Positive kernels for the spin-1 chain with XX couplings 1/r³

Each site n ∈ ℤ has a spin Sₙ of length 1 (ħ = 1), and

H = Σₙ Σᵣ J(r) (SˣₙSˣₙ₊ᵣ + SʸₙSʸₙ₊ᵣ),

with J(r) = 1/r³ for every r ≥ 1. Bound the ground-state energy per site, e, with no cut-off on the range.

Bounds are rounded outwards (lower ones down, upper ones up), and each term of a lower bound is rounded down. Gaps and percentages come from the printed numbers.

For a block of ℓ adjacent spins with total spin T, let Q(ℓ) = (Tˣ)² + (Tʸ)² ≥ 0. Summed over positions, it holds each pair at distance r < ℓ with weight 2(ℓ − r), and each [(Sˣₙ)² + (Sʸₙ)²] with weight ℓ. Since J = 1, 1/8, 1/27, 1/64, 1/125, 1/216, … is convex, the numbers a(ℓ) = [J(ℓ − 1) − 2J(ℓ) + J(ℓ + 1)]/2 are positive: a(4) ≈ 0.00689, a(5) ≈ 0.00213, a(6) ≈ 0.000828, a(7) ≈ 0.000376, …. Per site, the sum of a(ℓ)Q(ℓ) over ℓ ≥ 4 is ½G(0) [(Sˣₙ)² + (Sʸₙ)²] + Σᵣ G(r) [SˣₙSˣₙ₊ᵣ + SʸₙSʸₙ₊ᵣ], where G equals J for r ≥ 3 and continues inwards along a straight line, G(2) = 101/1728, G(1) = 23/288 and G(0) = 175/1728. G is called a positive kernel because this operator is nonnegative.

Taking that operator out of H leaves J − G = 265/288 at r = 1 and 115/1728 at r = 2, and the self-energy −(175/3456) [(Sˣₙ)² + (Sʸₙ)²]. This is the sum of the translates of

K = (265/576) (Sˣ₁Sˣ₂ + Sʸ₁Sʸ₂ + Sˣ₂Sˣ₃ + Sʸ₂Sʸ₃) + (115/1728) (Sˣ₁Sˣ₃ + Sʸ₁Sʸ₃) − (175/10368) [(Sˣ₁)² + (Sʸ₁)² + (Sˣ₂)² + (Sʸ₂)² + (Sˣ₃)² + (Sʸ₃)²],

and so at least K's lowest level per site. The sectors of K begin at −1.12922 for total Sᶻ = 0 (7 states), −1.044 for ±1 (6), −0.686 for ±2 (3) and −175/3456 ≈ −0.051 for ±3 (1). So e ≥ −1.1293.

A matrix-product state of bond dimension 24, with blocks of over 49 spins bounded piecewise by Cauchy–Schwarz, gives e ≤ −1.024. It has ⟨Q(4)⟩ = 1.33, ⟨Q(5)⟩ = 2.27, ⟨Q(6)⟩ = 1.83, ⟨Q(7)⟩ = 2.70 and ⟨Q(12)⟩ = 3.26. Its Σ a(ℓ)⟨Q(ℓ)⟩ over 4 ≤ ℓ ≤ 49 is 0.018, which is 17% of the gap from −1.024 down to −1.1293.

Using only blocks with ℓ ≥ 6 gives G(0), …, G(4) ≈ 0.0249, 0.0215, 0.0181, 0.0147, 0.01137, so J − G ≈ 0.9785, 0.1069, 0.0223, 0.0043. Sharing each remaining term unevenly among its copies on five spins gives

K = 0.2 (Sˣ₁Sˣ₂ + Sʸ₁Sʸ₂) + 0.28 (Sˣ₂Sˣ₃ + Sʸ₂Sʸ₃) + 0.2985 (Sˣ₃Sˣ₄ + Sʸ₃Sʸ₄) + 0.2 (Sˣ₄Sˣ₅ + Sʸ₄Sʸ₅) + 0.08 (Sˣ₁Sˣ₃ + Sʸ₁Sʸ₃) − 0.0531 (Sˣ₂Sˣ₄ + Sʸ₂Sʸ₄) + 0.08 (Sˣ₃Sˣ₅ + Sʸ₃Sʸ₅) + 0.01115 (Sˣ₁Sˣ₄ + Sʸ₁Sʸ₄) + 0.01115 (Sˣ₂Sˣ₅ + Sʸ₂Sʸ₅) + 0.0043 (Sˣ₁Sˣ₅ + Sʸ₁Sʸ₅) + 0.04 [(Sˣ₁)² + (Sʸ₁)²] − 0.06 [(Sˣ₂)² + (Sʸ₂)²] + 0.0276 [(Sˣ₃)² + (Sʸ₃)²] − 0.06 [(Sˣ₄)² + (Sʸ₄)²] + 0.04 [(Sˣ₅)² + (Sʸ₅)²].

The lowest sectors of K begin at −1.0570 for total Sᶻ = 0, −1.043 for ±1, −0.978 for ±2 and −0.805 for ±3. So e ≥ −1.0570 − 0.0003 (rounding of the couplings) = −1.0573.

Below, couplings that fit in a cluster are bounded by minimizing over density matrices with equal left and right marginals. The longer ones are each set to their least value, about −1.414 J(r), or absorbed in a kernel that equals J at those distances. It is the straight line, or an optimized one that may hold any squares of weighted sums of 25 adjacent spins. A gap is the distance to −1.024 as a fraction of |e| ≈ 1.024.

spins | ΣJ beyond the cluster | bond by bond | gap | straight line | gap | optimized | gap | its time
3 | 0.077 | −1.173 | 15% | −1.116 | 9.0% | −1.107 | 8.1% | 0.1 s
4 | 0.040 | −1.145 | 12% | −1.082 | 5.7% | −1.079 | 5.4% | 0.2 s
5 | 0.024 | −1.081 | 5.6% | −1.057 | 3.2% | −1.055 | 3.0% | 0.5 s

Altogether −1.055 ≤ e ≤ −1.024. The lower bound comes from the table's optimized entry for five spins, by a separate certificate that is not printed. On five spins the optimized kernel leaves a gap of 0.031, 1.8 times smaller than the 0.057 from bounding far bonds one by one. The kernels there, and the uncertified means of SˣₙSˣₙ₊ᵣ + SʸₙSʸₙ₊ᵣ, are:

r | J | straight-line G | optimized G | mean with the optimized G | in the trial state
0 | – | 0.0249 | 0.0144 | – | –
1 | 1.0 | 0.0215 | 0.0086 | −1.150 | −1.114
2 | 0.13 | 0.0181 | 0.0060 | 0.971 | 0.889
3 | 0.037 | 0.0147 | 0.0051 | −0.971 | −0.797
4 | 0.016 | 0.0114 | 0.0056 | 1.150 | 0.735